The vertical singlet–triplet gap of 1,3-dithiolium, by partitioning

1,3-Dithiolium, C₃H₃S₂⁺, is the planar ring S–CH–S–CH–CH, numbered 1 to 5 in that order. The ring atoms lie on a circle in the yz plane, with z pointing from its centre to C2 and numbers increasing from +z towards +y, and outside bonds are radial. Its bonds, and their symmetric copies, are S1–C2 = 1.69, S3–C4 = 1.71, C4–C5 = 1.38 and C–H = 1.09 Å. Ĥ is the Coulomb Hamiltonian of 6 π electrons (46 more are frozen) in 5 orbitals: π₁² π₂² π₃² of Hartree–Fock (RHF) in cc-pVDZ, and the 2 virtual π combinations closest to the STO-3G space. Its rounded integrals define a finite-basis problem, not the continuum one. Energies are in mEh, with totals counted from E(RHF) = −910.114 Eh. The Fock levels are π₁ −767 (26% each on S1 and S3), π₂ −604 (45% each on S1 and S3), π₃ −581 (32% each on C4 and C5), π₄ −88 (52% on C2) and π₅ 37 (45% each on C4 and C5). Percentages are uncertified weights of orbitals on atoms and, below, of vectors in excitations i → a of the RHF determinant (only the largest are listed). The active orbitals are then relaxed to minimize the mean energy of the two states below (CASSCF), and keep their names.

Bound G = E(triplet) − E(singlet) between the lowest states of each spin in these orbitals (labels in C₂v), from growing sets of perturbatively selected configurations. Bounds are rounded outwards. Widths are taken from the printed bounds; other table entries, intermediate steps and diagnostics use unrounded values.

As an exception, the bounds on G come from the printed bounds on the two energies. The Ritz bound U is rounded up.

Each set starts from the heaviest configuration in its spin's lowest state, as found by an untimed diagonalization. The kept configurations give a Ritz bound U, with residual r. Replacing Ĥ's block among the others by anything smaller gives a lower bound, as a small Schur complement. Two choices are a flat floor q, and a scaled diagonal U + κ(D − U), with D each configuration's mean energy. The best q and κ are found from that whole block, and proved by Cholesky factorizations. For small r, the scaled bound is usually about U − e₂/κ, where e₂ = Σr²/(D − U) is the second-order correction.

The singlet (28 ¹A₁ states) starts from RHF's occupations. Its largest second-order terms are 11.9 (π₃² → π₅²), 9.31 (π₂ π₃ → π₄ π₅) and 8.70 (π₃² → π₄²). With a residual norm of 177.91 and q = 168, the flat bound is 85.03 − √(82.97² + 177.91²) ≈ −111.3.
kept | ms | U | ‖r‖ | q | flat bound | e₂ | κ | scaled bound | state that limits κ
1 | 2 | 2.1 | 178 | 168 | −111.3 | 48.4 | 0.39 | −88.8 | 32% π₃ → π₄
2 | 1 | −9.6 | 157 | 174 | −99.7 | 35.9 | 0.42 | −78.1 | 28% π₃ → π₄
5 | 1 | −23.2 | 131 | 227 | −82.2 | 21.4 | 0.58 | −58.9 | 37% π₂ → π₅
6 | 2 | −27.5 | 119 | 228 | −77.9 | 16.3 | 0.58 | −55.6 | 37% π₂ → π₅
10 | 2 | −40.9 | 74.8 | 249 | −61.6 | 5.55 | 0.68 | −49.4 | 24% π₁ π₂ π₃ → π₄² π₅
13 | 2 | −45.1 | 41.9 | 251 | −51.9 | 1.52 | 0.71 | −47.4 | 29% π₂ π₃² → π₄² π₅
With 10 kept, the scaled bound is 2.8 under the uncertified −46.587, and the flat one 15. Plain U − e₂ is no bound: with 1 kept it gives −46.3, above that −46.587.

The triplet (21 ³A₁ states) starts from π₃ → π₄. Its largest second-order terms are 15.3 (π₁ → π₄), 8.20 (π₂ π₃ → π₄ π₅) and 7.64 (π₁ π₃ → π₄²). With a residual norm of 128.65 and q = 219, the flat bound is 179.35 − √(39.65² + 128.65²) ≈ 44.7.
kept | ms | U | ‖r‖ | q | flat bound | e₂ | κ | scaled bound | state that limits κ
1 | 1 | 139.7 | 129 | 219 | 44.7 | 43.2 | 0.32 | 62.3 | 36% π₂ → π₅
2 | 1 | 125.6 | 123 | 239 | 45.3 | 25.6 | 0.40 | 73.9 | 49% π₂ → π₅
5 | 1 | 119.2 | 115 | 284 | 55.4 | 19.7 | 0.60 | 87.1 | 53% π₂ → π₅
8 | 1 | 113.8 | 102 | 299 | 65.2 | 14.4 | 0.65 | 92.1 | 34% π₂ → π₅
9 | 1 | 110.8 | 92.3 | 299 | 67.5 | 10.7 | 0.69 | 94.7 | 55% π₂ → π₅
10 | 1 | 107.2 | 81.8 | 299 | 72.7 | 8.08 | 0.70 | 95.1 | 55% π₂ → π₅
With 9 kept, the scaled bound is 4.4 under the uncertified 99.061, and the flat one 32. Plain U − e₂ is no bound: with 2 kept it gives 100.0, above that 99.061.

Factorizations show that no other symmetry of either spin in this space falls below its bound. Row by row, with the better lower bound, G lies in [60.2, 228.5], [83.5, 203.7], [110.3, 178.1], [119.6, 169.4], [135.6, 160.2] and [140.2, 154.6]. The last is [3.81, 4.21] eV, with a width of 9.9% of the uncertified |G| = 145.6 mEh. In this space the singlet is lower, as row 1 is the first to show.